The order of the low levels of BeH₆⁸⁺ (line, R = 1.5 bohr)

Two electrons move in the continuum around fixed nuclei: Be, H(1), H(2), H(3), H(4), H(5) and H(6) lie on a line in that order, with spacing R, where R = 1.5. In atomic units Ĥ = h₁ + h₂ + 1/r₁₂, with h = −∇²/2 − 4/r_Be − 1/r_H(1) − 1/r_H(2) − 1/r_H(3) − 1/r_H(4) − 1/r_H(5) − 1/r_H(6). Energies omit the nuclear repulsion, 5·1/1.5 + 4/1.5 + 4·1/3 + 4/3 + 3·1/4.5 + 4/4.5 + 2·1/6 + 4/6 + 1/7.5 + 4/7.5 + 4/9 ≈ 12.333. The point group is C∞v, of whose rotations about the z axis only multiples of 45° are used to sort the states. Levels are numbered 1¹Σ⁺, 2¹Σ⁺, … in each sector. How much of their order can be proved?

Bounds are rounded outwards (lower ones down, upper ones up). Gaps come from the printed numbers.

The states of h below −2.86 are counted by the eigenvalues above 1 of its Birman–Schwinger kernel. Expanding that in 1995 Sturmians, with a bound on the rest, shows that eigenvalue number 9 is at most 0.995, so there are only 8: 6×σ + π. Gaussian orbitals |i⟩ approximate those, and 9×σ + 2×π + δ more allow for correlation. Bounds on their residuals prove h ≥ Σ eᵢ|i⟩⟨i| − 2.86(1 − P), where P projects on all 23. These are the main ones used below, with their radius about the centre of charge, their mean inverse distance from each kind of centre (which shows where they sit) and their e:

orbital | √⟨r²⟩ | ⟨1/r_Be⟩ | ⟨1/r_H(1)⟩ | ⟨1/r_H(2)⟩ | ⟨1/r_H(3)⟩ | ⟨1/r_H(4)⟩ | ⟨1/r_H(5)⟩ | ⟨1/r_H(6)⟩ | e
1σ | 3.17 | 4.00 | 0.67 | 0.33 | 0.22 | 0.17 | 0.13 | 0.11 | −9.645
2σ | 2.14 | 0.83 | 1.39 | 0.63 | 0.32 | 0.22 | 0.16 | 0.13 | −4.427
3σ | 1.72 | 0.38 | 0.52 | 0.99 | 0.91 | 0.50 | 0.28 | 0.19 | −3.706
4σ | 2.9 | 0.32 | 0.40 | 0.58 | 0.62 | 0.89 | 0.57 | 0.30 | −3.341

Without repulsion a configuration has its bare energy, the sum of its e. A state with an electron outside P is only known to lie above −9.645 − 2.86 = −12.505, a ceiling on every bound from these orbitals. Bazley's projection restores part of the repulsion: by Cauchy–Schwarz, 1/r₁₂ is at least the operator that is (Q r₁₂ Q)⁻¹ on a set Q of configurations and 0 elsewhere, so that replacement lowers every level. Here Q holds all 529 products, and the true Ĥ in the same space gives upper bounds (72 s). Each gap is relative to the level's distance below the one-electron ion at −9.638.

level | leading configuration (uncertified) | its bare energy | lower | upper | gap
1¹Σ⁺ | (1σ)² 98% | −9.645 − 9.645 = −19.290 | −17.170 | −16.920 | 3.4%
1³Σ⁺ | 1σ 2σ 89% | −9.645 − 4.427 = −14.072 | −13.418 | −13.400 | 0.48%
2¹Σ⁺ | 1σ 2σ 82% | −9.645 − 4.427 = −14.072 | −13.381 | −13.355 | 0.70%
2³Σ⁺ | 1σ 3σ 78% | −9.645 − 3.706 = −13.351 | −13.027 | −13.012 | 0.44%
3¹Σ⁺ | 1σ 3σ 69% | −9.645 − 3.706 = −13.351 | −13.011 | −12.992 | 0.57%
3³Σ⁺ | 1σ 4σ 73% | −9.645 − 3.341 = −12.986 | −12.708 | −12.687 | 0.69%
4¹Σ⁺ | 1σ 4σ 64% | −9.645 − 3.341 = −12.986 | −12.693 | −12.666 | 0.89%

The same calculation puts every other level at −12.505 or above, so exactly 4·1 + 3·3 = 13 states lie lower, counting each level's spin and spatial degeneracy. The proved order is 1¹Σ⁺ < 1³Σ⁺ < 2¹Σ⁺ < 2³Σ⁺ < 3¹Σ⁺ < {3³Σ⁺, 4¹Σ⁺}, with overlapping enclosures in braces.

Separate Temple–Lehmann bounds with correlated Gaussians narrow 1¹Σ⁺ to [−16.9356889, −16.9356731] and 1³Σ⁺ to [−13.40320, −13.40182].

Where one configuration makes up at least half of both a triplet and a singlet of the same symmetry, the best of these enclosures test Hund's rule. The means are those of the pure configuration in each spin:

configuration | levels | ⟨r₁₂⟩ | ⟨1/r₁₂⟩ | singlet − triplet | lower level
1σ 2σ | 1³Σ⁺, 2¹Σ⁺ | 1.63, 1.60 | 0.734, 0.835 | [0.02082, 0.04820] | triplet
1σ 3σ | 2³Σ⁺, 3¹Σ⁺ | 3.67, 3.66 | 0.351, 0.378 | [0.001, 0.035] | triplet
1σ 4σ | 3³Σ⁺, 4¹Σ⁺ | 4.91, 4.90 | 0.303, 0.328 | [−0.006, 0.042] | undecided